The 4fσ level of BH⁵⁺ at R = 1.2 bohr

An electron in ℝ³ has H = −½Δ − 5/r_A − 1/r_B in atomic units, with A and B fixed 1.2 apart. In ξ = (r_A+r_B)/1.2 and η = (r_B−r_A)/1.2, 4fσ has axial angular momentum m = 0, no node in ξ and 3 nodes in η. We enclose the 4fσ eigenvalue E.

Bounds are rounded outwards (lower ones down, upper ones up). Gaps and percentages come from the printed numbers, unless stated otherwise.

At R = 0 the level is the 4f state of charge 6, at −9/8. 1sσ, 2pσ, 3dσ and 4fσ never cross, so at large R they end at −25/2 (n = 1 on A), −25/8 (n = 2 on A), −25/18 (n = 3 on A) and −25/32 (n = 4 on A), 4fσ with parabolic numbers n₁ = 0, n₂ = 3. The united-atom series −9/8 − (1/56)R² estimates −1.1507, without proof.

With E = −(25/18)p², 2r_Ar_B(H−E) splits into
X = −∂(ξ²−1)∂ + p²(ξ²−1) − 7.2ξ on ξ > 1 and Y = −∂(1−η²)∂ + p²(1−η²) − 4.8η on |η| < 1.
Let α be X's lowest eigenvalue, and β Y's fourth. Both grow with p, and they cancel at the p of 4fσ. So any p and λ with α ≥ λ ≥ −β prove E ≥ −(25/18)p², and the reverse inequalities prove the reverse.

For a lower bound take p = 0.915 and λ = −12.65, and put ν = 7.2/2p = 240/61 and x = 1.83(ξ−1). Expand in Laguerre functions, f = e^(−x/2) Σ cₖLₖ(x). X is the diagonal 3.66(k+1/2) − ν(ν−1) − 7.2, plus D†D with D = x d/dx + x/2 − 179/61. D†D is a sum of squares that link neighbouring k. Dropping the squares that reach k ≥ 3 can only lower X + 12.65. It leaves a diagonal tail ≥ 6.71 and this form, exact in the proof and rounded here:
−4.265c₀² − 0.6053c₁² + 3.055c₂² + (2.934c₀ + c₁)² + (1.934c₁ + 2c₂)².
Gaussian elimination, here and below on the exact form, gives the pivots 4.35 (c₀), 2.16 (c₁), 0.110 (c₂). Each negative one counts an eigenvalue under λ, and with no negative pivot, α ≥ −12.65.

On series Σ (2l+1)uₗPₗ(η) of Legendre polynomials, Y − 12.65 has the form Σ [(2l+1)(l²+l−17.45)uₗ² + 4.8(l+1)(uₗ−uₗ₊₁)² + 0.837225(l+1)(l+2)(uₗ−uₗ₊₂)²/(2l+3)]. Dropping the squares that reach l ≥ 7 leaves a tail ≥ 38.55 and this symmetric 7×7 band matrix:
l | diagonal | to l+1 | to l+2 | pivot
0 | −12.09 | −4.8 | −0.5582 | −12.1
1 | −30.95 | −9.6 | −1.005 | −29.0
2 | −31.26 | −14.4 | −1.435 | −28.2
3 | −1.685 | −19.2 | −1.861 | 5.37
4 | 69.87 | −24 | −2.283 | 6.38
5 | 192.7 | −28.8 | – | 47.2
6 | 350.2 | – | – | 316
With 3 negative pivots, β ≥ 12.65 and E ≥ −(25/18)(0.915)² ≥ −1.163.

For an upper bound keep every square, but set the coefficients with k ≥ 3 or l ≥ 7 to zero, which can only raise α and β. At p = 0.905, λ = −12.7 and ν = 720/181, X + 12.7 gives
−4.536c₀² − 0.9158c₁² + 2.704c₂² + (2.978c₀ + c₁)² + (1.978c₁ + 2c₂)² + (0.9779c₂)²,
which is about −1.2 at (c₀, c₁, c₂) = (−3, 4, −2), so α < −12.7. Y − 12.7 gives Σ [(2l+1)(l²+l−17.5)uₗ² + 4.8(l+1)(uₗ−uₗ₊₁)² + 0.819025(l+1)(l+2)(uₗ−uₗ₊₂)²/(2l+3)]:
l | diagonal | to l+1 | to l+2 | pivot
0 | −12.15 | −4.8 | −0.5460 | −12.2
1 | −31.12 | −9.6 | −0.9828 | −29.2
2 | −31.55 | −14.4 | −1.404 | −28.5
3 | −2.097 | −19.2 | −1.820 | 4.89
4 | 69.34 | −24 | −2.234 | −0.582
5 | 194.8 | −28.8 | – | 1832
6 | 386.2 | – | – | 390
With 4 negative pivots, β < 12.7 and E < −1.137.

Keeping N Laguerre and L Legendre terms, and tuning p, gives these bounds on E. The spreads are the distances between the two bounds on α, and on β, at the true p.
N | L | α spread | β spread | lower | upper | gap/(−E) | time
0 | 0 | – | – | −3.33 | none | – | 6 ms
2 | 5 | 3 | 0.5 | −1.31 | −0.99 | 28% | 7 ms
3 | 7 | 0.1 | 0.0007 | −1.161 | −1.146 | 1.3% | 7 ms
4 | 7 | 1×10⁻⁵ | 0.0007 | −1.154383 | −1.154317 | 0.0057% | 8 ms
4 | 9 | 1×10⁻⁵ | 8×10⁻⁸ | −1.1543202 | −1.1543188 | 0.00012% | 7 ms
5 | 9 | 3×10⁻⁷ | 8×10⁻⁸ | −1.154319607 | −1.154319567 | 3.5×10⁻⁶% | 7 ms
The first row, with no squares, solves 2p + 3.6/p − 12.96/p² = 0. With long cuts but one whole group of squares omitted, the bound is −2.01 without 4.8(1−η) (74% too low), −1.62 without D†D (40% too low) and −1.193 without p²(1−η²) (3.4% too low). The estimate −1.1507 was 0.31% too high.

Uncertified, the eigenfunctions of X and Y for 4fσ have ⟨ξ⟩ = 3.733, ⟨ξ²⟩ = 15.93, ⟨η⟩ = −0.107 and ⟨η²⟩ = 0.518. So ⟨1/r_A⟩ = (5/3)(3.733 − 0.107)/(15.93 − 0.518) = 0.392, ⟨1/r_B⟩ = (5/3)(3.733 + 0.107)/(15.93 − 0.518) = 0.415. Their unrounded values give ⟨−½Δ⟩ = 1.22 and, by the virial theorem, dE/dR = −0.056.

Stretching BH⁵⁺ in 4fσ, cuts that reach a gap of 0.01% before rounding give:
R | p | N | L | E
0.6 | 0.45 | 4 | 7 | [−1.1317, −1.1316]
1.2 | 0.91 | 4 | 7 | [−1.1544, −1.1543]
2 | 1.6 | 4 | 8 | [−1.2294, −1.2292]
3 | 2.5 | 4 | 9 | [−1.3906, −1.3904]
5 | 4.2 | 3 | 11 | [−1.4403, −1.4401]
10 | 7.1 | 3 | 13 | [−1.0091, −1.0090]
At R = 5 the level is below both its limits, so neither −9/8 nor −25/32 bounds it from below.